Quenched free energy of a disordered hard-core gas on a chain

No two neighbouring sites of an infinite chain may both be occupied. A step adds a site, with weight u if occupied or v if empty. Steps are independently of type A with (u, v) = (5, 1), B with (u, v) = (1, 5) or C with (u, v) = (1, 1), equally likely. Bound γ = lim ⟨ln Z⟩/N = −βf per step.

Bounds are rounded outwards (lower ones down, upper ones up), and the gaps between them come from the printed numbers.

The state is the last site, empty or occupied. From the old state (row) to the new (column), the transfer matrices are A = [1 5; 1 0], B = [5 1; 5 0] and C = [1 1; 1 0].

By Jensen, averaging Z itself bounds γ from above: (1/3)A + (1/3)B + (1/3)C = [7 7; 7 0]/3 has the characteristic polynomial 9λ² − 21λ − 49 and top eigenvalue (7 + 7√5)/6 ≈ 3.7754, so γ ≤ 1.3286. Multiplying each type's matrix by some c > 0 only adds ⟨ln c⟩ to γ, but can improve this annealed bound (Morita). Annealing shifts the types' frequencies to 0.301, 0.556 and 0.143, and c = (2, 1, 4) counters that. It gives [11 15; 11 0]/3, with eigenvalue (11 + √781)/6 ≈ 6.4911, and subtracting (1/3) ln 2 + (1/3) ln 4 leaves γ ≤ 1.1773. Such weights on runs of 2 and 3 steps give 1.1715 and 1.17066. From below, ln Z is convex in the entries' logarithms, so each entry may be replaced by its geometric mean: [1.710 1.710; 1.710 0] has eigenvalue 2.7668, and γ ≥ 1.0176.

End the product of matrices with the column e = (2, 1), which doesn't change γ. A step M after the k steps W multiplies Z by a weighted mean of the ratios of WMe's components to We's, whatever came earlier. So the mean logarithms of the least and greatest ratio bound γ.
k = 0: Ae = (7, 2): 2 to 7/2; Be = (11, 10): 11/2 to 10; Ce = (3, 2): 3/2 to 2. So (1/3) ln 2 + (1/3) ln(11/2) + (1/3) ln(3/2) ≤ γ ≤ (1/3) ln(7/2) + (1/3) ln 10 + (1/3) ln 2, or 0.934 ≤ γ ≤ 1.417.
k = 1: AAe = (17, 7): 17/7 to 7/2; ABe = (61, 11): 11/2 to 61/7; ACe = (13, 3): 3/2 to 13/7; BAe = (37, 35): 37/11 to 7/2; BBe = (65, 55): 11/2 to 65/11; BCe = (17, 15): 3/2 to 17/11; CAe = (9, 7): 3 to 7/2; CBe = (21, 11): 11/2 to 7; CCe = (5, 3): 3/2 to 5/3. So 1.058 ≤ γ ≤ 1.246.
k = 2: AAAe = (52, 17): 17/7 to 52/17; AABe = (116, 61): 116/17 to 61/7; AACe = (28, 13): 28/17 to 13/7; ABAe = (212, 37): 37/11 to 212/61; ABBe = (340, 65): 340/61 to 65/11; ABCe = (92, 17): 92/61 to 17/11; ACAe = (44, 9): 3 to 44/13; ACBe = (76, 21): 76/13 to 7; ACCe = (20, 5): 20/13 to 5/3; BAAe = (92, 85): 17/7 to 92/37; BABe = (316, 305): 316/37 to 61/7; BACe = (68, 65): 68/37 to 13/7; BBAe = (220, 185): 37/11 to 44/13; BBBe = (380, 325): 76/13 to 65/11; BBCe = (100, 85): 20/13 to 17/11; BCAe = (52, 45): 3 to 52/17; BCBe = (116, 105): 116/17 to 7; BCCe = (28, 25): 28/17 to 5/3; CAAe = (24, 17): 17/7 to 8/3; CABe = (72, 61): 8 to 61/7; CACe = (16, 13): 16/9 to 13/7; CBAe = (72, 37): 37/11 to 24/7; CBBe = (120, 65): 40/7 to 65/11; CBCe = (32, 17): 32/21 to 17/11; CCAe = (16, 9): 3 to 16/5; CCBe = (32, 21): 32/5 to 7; CCCe = (8, 5): 8/5 to 5/3. So 1.142 ≤ γ ≤ 1.207.

Gaps are relative to the plain annealed bound's excess over the last row's midpoint, 0.158.
k | sequences | γ ≥ | γ ≤ | gap | time
2 | 27 | 1.142 | 1.207 | 41% | <0.01 s
3 | 81 | 1.157 | 1.181 | 15% | <0.01 s
4 | 243 | 1.1671 | 1.1750 | 5.0% | <0.01 s
5 | 729 | 1.1689 | 1.1717 | 1.8% | <0.01 s
6 | 2,187 | 1.17006 | 1.17103 | 0.61% | 0.01 s
7 | 6,561 | 1.17028 | 1.17062 | 0.22% | 0.05 s
8 | 19,683 | 1.17042 | 1.17055 | 0.082% | 0.1 s
10 | 177,147 | 1.170468 | 1.170483 | 0.0095% | 1 s

The periodic chain ABC = [31 30; 6 5] grows at 1.2008 per step, above γ. Long pure stretches, with eigenvalues (1 + √21)/2, (5 + 3√5)/2 and (1 + √5)/2, give 1.0916, below γ.